Ground-state conditions on ⟨Z⟩ for the spin-1/2 anisotropic XY model in a field on the triangle-decorated quartz net, J = (1, 1), η = 0.25, h = 1.5

Spins 1/2 with Pauli matrices X, Y, Z sit on the infinite quartz net with an extra site joined to both ends of every bond. Its 3D cell has nine sites (A1 to A3, B1 to B6), and A2(0,−1,0) is A2 shifted by (0,−1,0) cells. Each cell's 18 bonds form two symmetry classes:
class 1, J₁ = 1: A1–A2, A1–A2(0,−1,0), A1–A3, A1–A3(−1,−1,0), A2–A3(0,0,1), A2–A3(−1,0,1) (original bonds, making a connected net)
class 2, J₂ = 1: A1–B1, A1–B2, A1–B3, A1–B4, A2–B2, A2–B4(0,1,0), A2–B5, A2–B6, A3–B1(1,1,0), A3–B3, A3–B5(0,0,−1), A3–B6(1,0,−1) (making a connected net)
H = Σ J (XᵢXⱼ + η YᵢYⱼ) − h Σ Zᵢ counts each bond once, with η = 0.25 and h = 1.5. Bound m(A), the mean of ⟨Z⟩ over the A sites, from both sides, for every periodic state that has the least energy per site, e.

Bounds and ranges are rounded outwards (lower ends down, upper ends up). Widths and percentages come from the printed numbers.

Let x₁, x₂ be the means of ⟨XX⟩ over each class, y₁, y₂ those of ⟨YY⟩ over each class and m(A), m(B) those of ⟨Z⟩ over each letter's sites. Then e = (2/3)x₁ + (4/3)x₂ + (1/6)y₁ + (1/3)y₂ − 0.5 m(A) − m(B). A ground state is stationary, ⟨[H, O]⟩ = 0 for any local O. It is also stable, ⟨P†[H, P]⟩ ≥ 0, as no local operator P can lower its energy (Bratteli–Kishimoto–Robinson). Both conditions are linear in the state, so they survive averaging over symmetries.

Call A1 site 0 and its neighbours A2, A3, A2(0,−1,0), A3(−1,−1,0), B1, B2, B3, B4 sites 1 to 8. Then
  [H, X₀]/2i = −1.5 Y₀ − 0.25 Z₀Y₁ − 0.25 Z₀Y₂ − 0.25 Z₀Y₃ − 0.25 Z₀Y₄ − 0.25 Z₀Y₅ − 0.25 Z₀Y₆ − 0.25 Z₀Y₇ − 0.25 Z₀Y₈
  [H, Y₀]/2i = 1.5 X₀ + Z₀X₁ + Z₀X₂ + Z₀X₃ + Z₀X₄ + Z₀X₅ + Z₀X₆ + Z₀X₇ + Z₀X₈
For P = aX₀ + ibY₀, stability reads a²(1.5 m(A) − y₁ − y₂) + 2ab(−1.5) + b²(1.5 m(A) − 4x₁ − 4x₂) ≥ 0 for all real a and b. In particular a = ±b gives 3m(A) − y₁ − y₂ − 4x₁ − 4x₂ − 3 ≥ 0 and 3m(A) − y₁ − y₂ − 4x₁ − 4x₂ + 3 ≥ 0.

Any state bounds e from above. These repeat a unit along the given cell vectors, perhaps with commuting or disjoint gates on top, so that interval arithmetic can evaluate them on the infinite lattice.
optimized unit | repeated by | e ≤
18 unentangled spins | (1,0,0) (0,1,0) (0,0,2) | −1.7604
18 spins with 36 commuting gates exp(−iθSᶻSᶻ), one a bond, in local axes | (1,0,0) (0,1,0) (0,0,2) | −1.7632
one 16-site and two 1-site clusters | (1,0,0) (0,1,0) (0,0,2) | −1.7622
one 16-site and two 1-site clusters joined by four 4-site gates | (1,0,0) (0,1,0) (0,0,2) | −1.7634

The matrix ⟨P†Q⟩ over any list of operators is positive semidefinite in every state. A ground state averaged over symmetries keeps its energy, so entries can be equated under translations and 12 point operations, and many vanish or coincide by spin symmetries and time reversal. Optimizing over the remaining entries, or moments, is a semidefinite program, whose dual certificate is verified in interval arithmetic. Lists are centred on A1 and B1, with 1 included, and reach is the sum of an operator's sites' distances from the centre, in bonds. This positivity uses X, Y, Z to reach 2 (99+45); H's own bond strings to reach 2 (24+6); other Pauli strings on bonds to reach 2 (84+21). Stability uses X, Y, Z to reach 1 (27+9); bond strings to reach 1 (72+18). The equations come from those short products O of two listed operators whose commutator needs no new moment. Each row minimizes and maximizes m(A), and also e where no trial energy is assumed.
row | constraints | moments | equations | m(A) | width, of the possible 2 | e | seconds for m(A)
1 | positivity, and e at most the unentangled state's | 895 | 0 | 0.277 to 0.510 | 12% | ≥ −1.7693 | 2
2 | positivity, and e at most the best trial state's | 895 | 0 | 0.301 to 0.487 | 9.3% | ≥ −1.7693 | 1
3 | positivity and stationarity, with no trial state | 895 | 27 | −0.950 to 0.947 | 95% | −1.7691 to 2.3897 | 1
4 | row 3, and stability for P on one site | 895 | 27 | 0.158 to 0.896 | 37% | −1.7691 to −1.5268 | 1
5 | row 3, and stability for sums of one-site operators | 895 | 27 | 0.236 to 0.876 | 32% | −1.7691 to −1.5746 | 1
6 | row 5, with bond strings in those sums | 1295 | 63 | 0.287 to 0.861 | 29% | −1.7691 to −1.6209 | 3
7 | row 6 without stationarity | 1295 | 0 | 0.255 to 0.879 | 31% | −1.7693 to −1.6090 | 3
8 | row 6, and e at most the best trial state's | 1295 | 63 | 0.351 to 0.449 | 4.9% | ≥ −1.7691 | 4
9 | row 8 with longer lists | 2398 | 63 | 0.358 to 0.444 | 4.3% | ≥ −1.7670 | 22

Row 9 takes H's own bond strings to reach 4 (96+42) for positivity. The trial energy alone (row 2) leaves a window of 0.186, stability and stationarity alone (row 6) leave 0.574, and together (row 8) they leave 0.098. With no wavefunction at all, the conditions prove e ≤ −1.6209, which is weaker than even the unentangled state.

The rows' certificates aren't printed. Row 9 gives the best lower bound on e, and a trial state the best upper one. So −1.7670 ≤ e ≤ −1.7634, which is 0.0030 to 0.0066 below the unentangled state's −1.7604.
The result is 0.358 ≤ m(A) ≤ 0.444, from row 9. The unentangled state has 0.375, and the best trial state has 0.401. Row 8 also bounds other symmetry-averaged means:
mean | proved range
x₁ | −0.846 to −0.767
x₂ | −0.034 to −0.011
y₁ | −0.133 to 0.007
XX on A1–B5 (2 steps apart) | −0.017 to 0.034
XX on A1–A2(0,0,−1) (2 steps apart) | 0.723 to 0.855
XX on A1–A2(1,0,0) (3 steps apart) | −0.875 to −0.694

At other fields, row 6 needs no trial state to give:
h | m(A) | e | width of e's range, relative to its lower end
0.5 | −0.272 to 0.653 | −1.0280 to −0.7874 | 23%
1 | 0.001 to 0.788 | −1.3814 to −1.1525 | 17%
2 | 0.495 to 0.906 | −2.1784 to −2.1060 | 3.3%
2.5 | 0.706 to 0.935 | −2.6228 to −2.5905 | 1.2%
3.5 | 0.923 to 0.964 | −3.5760 to −3.5689 | 0.20%